Certifying the spin gap of the cation of 1,2-dimethylenebenzocyclobutene in the Hubbard model

The neutral parent is C₁₀H₈, with the SMILES C=C1C(=C)c2ccccc21. Its 10 carbons, numbered in that order, have one π orbital each, and the 11 bonds are 1–2–3–4, 5–6–7–8–9–10, 2–10, 3–5 and 5–10. The Hamiltonian is H = −t Σ hᵢⱼ + U Σ nᵢ↑nᵢ↓, where hᵢⱼ = Σσ (c†ᵢσ cⱼσ + h.c.) hops along a bond. Here t = 1 and U = 6, so energies are in units of t.

For nine π electrons in this finite lattice model, E(S) is the lowest energy with total spin S. Which spin lies lowest, and by how much?

Bounds are rounded outwards (lower ones down, upper ones up). Gaps and ratios come from the rounded numbers.

The Hückel levels are ±2.481, ±1.618, ±1.170, ±0.689 and ±0.618, so nine free electrons leave an open shell, with one in the orbital at −0.618. Atom by atom, the frontier orbital is (0.51, 0.32, −0.32, −0.51, 0, 0.32, 0.20, −0.20, −0.32, 0) at −0.618. The table has the first four of the five possible spins.

S | multiplets | free electrons | E(S) ≤ (Lanczos vector)
1/2 | 27,720 | −12.53 | −5.832
3/2 | 19,800 | −11.23 | −5.388
5/2 | 4,950 | −9.37 | −4.678
7/2 | 440 | −6.58 | −3.730

The trial states suggest Δ = E(3/2) − E(1/2) ≈ 0.444, but a positive lower bound on Δ needs a lower bound on E(3/2) above −5.832. We minimize ⟨H⟩ over moments for which ⟨A†B⟩ is a positive semidefinite matrix, and verify the dual solution in interval arithmetic. The sector enters as ⟨A†Z⟩ = 0 for Z = Σnᵢ − 9 and the total Sᶻ − S and S⁺, which annihilate a multiplet's top state. Moments are averaged over the symmetry (1↔4, 2↔3, 5↔10, 6↔9, 7↔8). Rung 0 draws A and B from 1, cᵢσ, nᵢ, nᵢ↑nᵢ↓, cᵢ↑cᵢ↓ and the spins Sᵢ, and each later rung adds a family, all together with adjoints, spin-rotated images and i ↔ j.

rung | added | moments | seconds | E(1/2) ≥ | E(3/2) ≥ | Δ ≥ | Δ ≤
0 | – | 325 and 325 | 0.5 | −12.535 | −11.228 | −5.396 | 7.147
1 | nᵢ↓cᵢ↑ on the 10 atoms | 465 and 465 | 0.6 | −7.400 | −7.014 | −1.182 | 2.012
2 | Sᶻᵢcⱼ↑ + S⁻ᵢcⱼ↓ on the 11 bonds | 1053 and 1053 | 2.9 | −6.667 | −6.215 | −0.383 | 1.279
3 | Sᶻᵢcₖ↑ + S⁻ᵢcₖ↓ on the 14 pairs i, k two bonds apart | 2410 and 2410 | 22 | −6.491 | −6.082 | −0.250 | 1.103
4 | Sᵢ×Sⱼ on the 11 bonds | 2500 and 2500 | 24 | −6.491 | −6.082 | −0.250 | 1.103
5 | nᵢcⱼ↑ on the 11 bonds | 3798 and 3798 | 85 | −6.391 | −5.951 | −0.119 | 1.003

No rung proves Δ > 0: the last leaves 0.563 between the bounds on E(3/2), which is 1.3 times the expected gap. The differences of each rung's two lower bounds, 0.386, 0.452, 0.409, 0.409 and 0.440 from rung 1 on, are only estimates. At rung 2, a rotation-invariant mixture with only ⟨S²⟩ ≥ 15/4 has 532 moments and gives E(3/2) ≥ −6.704, a loss of 0.489. Keeping Sᶻ = 3/2 but dropping the condition on S⁺ gives −6.215, with no loss at these digits.

Some uncertified moments at rung 5, beside the symmetry-averaged trial states', are:

moment | S = 1/2, optimum | S = 1/2, trial | S = 3/2, optimum | S = 3/2, trial
⟨Sᶻ₁⟩ | 0.119 | 0.072 | 0.344 | 0.422
⟨Sᶻ₂⟩ | 0.002 | −0.015 | 0.090 | 0.128
⟨Sᶻ₅⟩ | 0.040 | 0.153 | 0.108 | 0.105
⟨Sᶻ₆⟩ | 0.046 | −0.058 | 0.101 | 0.006
⟨Sᶻ₇⟩ | 0.043 | 0.098 | 0.106 | 0.089
⟨h₁₂⟩ | 0.929 | 0.996 | 0.624 | 0.465
⟨h₂₃⟩ | 0.690 | 0.479 | 0.763 | 0.831
⟨h₂,₁₀⟩ | 0.682 | 0.647 | 0.717 | 0.584
⟨h₅₆⟩ | 0.893 | 0.838 | 0.848 | 0.903
⟨h₅,₁₀⟩ | 0.715 | 0.613 | 0.642 | 0.634
⟨h₆₇⟩ | 0.894 | 0.988 | 0.859 | 0.891
⟨h₇₈⟩ | 0.896 | 0.678 | 0.844 | 0.803
electrons per orbital at −1.618 | 1.679 | 1.651 | 1.638 | 1.632
electrons per orbital at −1.170 | 1.594 | 1.630 | 1.522 | 1.569
electrons per orbital at −0.689 | 1.342 | 0.995 | 1.165 | 0.974
electrons per orbital at −0.618 | 1.240 | 1.463 | 1.048 | 1.062
electrons per orbital at 0.618 | 0.456 | 0.444 | 0.762 | 0.846

For other values of U the first rungs give these lower bounds on Δ.

U | E(1/2) ≤ | E(3/2) ≤ | difference | rung 1 | rung 2 | rung 3 | rung 4
1 | −10.701 | −9.643 | 1.058 | 0.786 | 0.917 | 0.951 | 0.951
2 | −9.197 | −8.345 | 0.852 | 0.189 | 0.521 | 0.581 | 0.581
4 | −7.075 | −6.500 | 0.575 | −0.705 | −0.074 | 0.029 | 0.029
8 | −5.064 | −4.704 | 0.360 | −1.436 | −0.543 | −0.391 | −0.391
16 | −3.752 | −3.556 | 0.196 | −1.737 | −0.734 | −0.548 | −0.548